A two-dimensional acceptor with heavy–light hole mixing

In effective atomic units H = ½p² + 0.25[(p_x² − p_y²)σ_x + 2p_xp_yσ_y] − 2σ_z − 1/r, with Pauli matrices σ for the two hole subbands. Enclose E, the second level with F_z = L_z + σ_z = 0, in the 2D continuum.

Bounds are rounded outwards (lower ones down, upper ones up), and each ε up to which W ≥ 0 is proved is rounded down. Gaps and percentages come from the printed numbers.

The bands' inverse masses are 0.5 and 1.5. At p = 0 the states σ_z = 1, −1 have energies −2 and 2, so the lowest edge is E₀ = −2. The kinetic energy is ½p·Gp for a 4×4 matrix G, whose symmetric choice has eigenvalues 0, 1 (×2) and 2. The momenta commute, so ½iε_abσ_z can be added to G_ab for free, which makes them 0.5 (×3) and 2.5.

The kinetic energy is at least 0.25p², and the sector's second Coulomb level has n = 3/2, so E ≥ −1/(2·0.5·1.5²) − 2 ≥ −2.44445.

To prove E ≥ ε, show that H − ε has at most one negative eigenvalue. For a share t of the kinetic energy, write H − ε = [t(p² + λ²)/2 − 1/r] + W. The bracket is diagonal in the Sturmians, which are Coulomb functions with the common exponent λ and ⟨1/r⟩ = 1. Its entries are tλn − 1, with n = radial nodes + |m| + ½, so only the first few are negative. W is a sum of squares ‖Xψ‖². Projecting each Xψ on a few Sturmians can only lower it, and leaves a finite matrix (Bazley–Fox).

Take t = 0.49, λ = 0.82 and ε = −2.16474, so that W = ½p·(G − 0.49)p + diag(0.000002, 4.000002). Drop the last term, which is positive. Let c₁ to c₈ be ψ's coefficients on (n, m, spin) = (3/2, 1, ↓), (3/2, −1, ↑), (5/2, 1, ↓), (5/2, −1, ↑), (7/2, 1, ↓), (7/2, −1, ↑), (9/2, 1, ↓), (9/2, −1, ↑). The bracket is nonnegative on all others, and on these it gives
  −0.3973c₁² − 0.3973c₂² + 0.0045c₃² + 0.0045c₄² + 0.4063c₅² + 0.4063c₆² + 0.8081c₇² + 0.8081c₈².
Projected on n ≤ 7/2, the term in p·(G − t)p adds
  0.3134(c₁ + 0.9810c₂ + 0.5758c₃ + 0.5664c₄ − 0.003738c₅ − 0.002068c₇)²
  + 0.01178(c₂ + 0.03944c₃ + 0.5372c₄ + 0.09760c₅ − 0.09949c₆ + 0.05400c₇ − 0.05504c₈)²
  + 0.4171(c₃ + 0.9831c₄ + 0.7024c₅ + 0.6952c₆ − 0.003652c₇ + 6.129e-5 c₈)²
  + 0.01402(c₄ + (12√2/121)c₅ + 0.5645c₆ + 0.1086c₇ − 0.1104c₈)²
  + 0.5190(c₅ + 0.9882c₆ + (√15/5)c₇ + 0.7654c₈)²
  + 0.01223(c₆ + (√15/5)c₈)²
  + 0.2071(c₇ + (100/101)c₈)²
  + 0.004080(c₈)².
The sum has the diagonal −0.0839, −0.0839, 0.526, 0.526, 1.13, 1.13, 1.33, 1.33. Eliminating c₈ down to c₁ gives the pivots 1.33, 1.13, 0.958, 0.649, 0.412, 0.026, −0.163, 0.157. With only one negative pivot, E ≥ −2.16474.

Now every square is projected on n ≤ N + 1. The upper bound is Rayleigh–Ritz's on n ≤ N, with its own λ, and both are checked in interval arithmetic.
N | functions | λ | t | lower | upper | gap/binding | seconds, given λ
3/2 | 2 | 0.75 | 0.46 | −2.14 | 1.8 | 47 | 0.04
5/2 | 4 | 0.65 | 0.44 | −2.093 | −2.0808 | 0.15 | 0.04
7/2 | 6 | 0.6 | 0.47 | −2.0866 | −2.0819 | 0.057 | 0.04
11/2 | 10 | 0.6 | 0.46 | −2.08335 | −2.08275 | 0.0072 | 0.04
15/2 | 14 | 0.6 | 0.46 | −2.083037 | −2.082908 | 0.0016 | 0.04
21/2 | 20 | 0.6 | 0.46 | −2.082966 | −2.0829470 | 2.3e-4 | 0.04
29/2 | 28 | 0.5 | 0.498 | −2.0829510 | −2.08294838 | 3.2e-5 | 0.04
41/2 | 40 | 0.5 | 0.499 | −2.08294852 | −2.082948395 | 1.5e-6 | 0.05
57/2 | 56 | 0.5 | 0.499 | −2.082948413 | −2.082948395 | 2.2e-7 | 0.05
The binding energy obeys 0.082948395 ≤ E₀ − E ≤ 0.082948413, and relative gaps use its lower end. The earlier lower bounds fall short of the best upper one by 436% (heaviest mass) and 98.6% (the worked projection).

At N = 29/2 and λ = 0.5, a small t leaves more Sturmians with tλn < 1, and a large t makes W ≥ 0 fail sooner:
t | 1/(tλ) | W ≥ 0 is proved up to ε = | lower
0.05 | 40.0 | −2.00625 | none found
0.1 | 20.0 | −2.01250 | none found
0.3 | 6.67 | −2.03750 | −2.083006
0.49 | 4.08 | −2.06125 | −2.0829526
0.498 | 4.02 | −2.06225 | −2.0829510

The best Ritz function's moments (uncertified) are ⟨1/r⟩ ≈ 0.172, ⟨r⟩ ≈ 8.62, ⟨p²⟩ ≈ 0.187 and ⟨σ_z⟩ ≈ 0.998.

Other levels, bounded the same way:
sector | level | lower | upper | level − E ≥ | ≤
F_z = 1 | 1 | −4.35376 | −4.35345 | −2.27082 | −2.27050
F_z = 2 | 1 | −2.229981 | −2.229979 | −0.147033 | −0.147030
F_z = −1 | 1 | −2.081951 | −2.081935 | 0.000997 | 0.001014
F_z = 0 | 1 | −2.231389 | −2.231386 | −0.148441 | −0.148437

Varying the coefficient of −σ_z:
coefficient of −σ_z | E₀ | binding at least | at most
0 | 0 | 0.159999 | 0.160007
1 | −1 | 0.086405 | 0.086406
2 | −2 | 0.082948 | 0.082949
4 | −4 | 0.081418 | 0.081420
8 | −8 | 0.080698 | 0.080700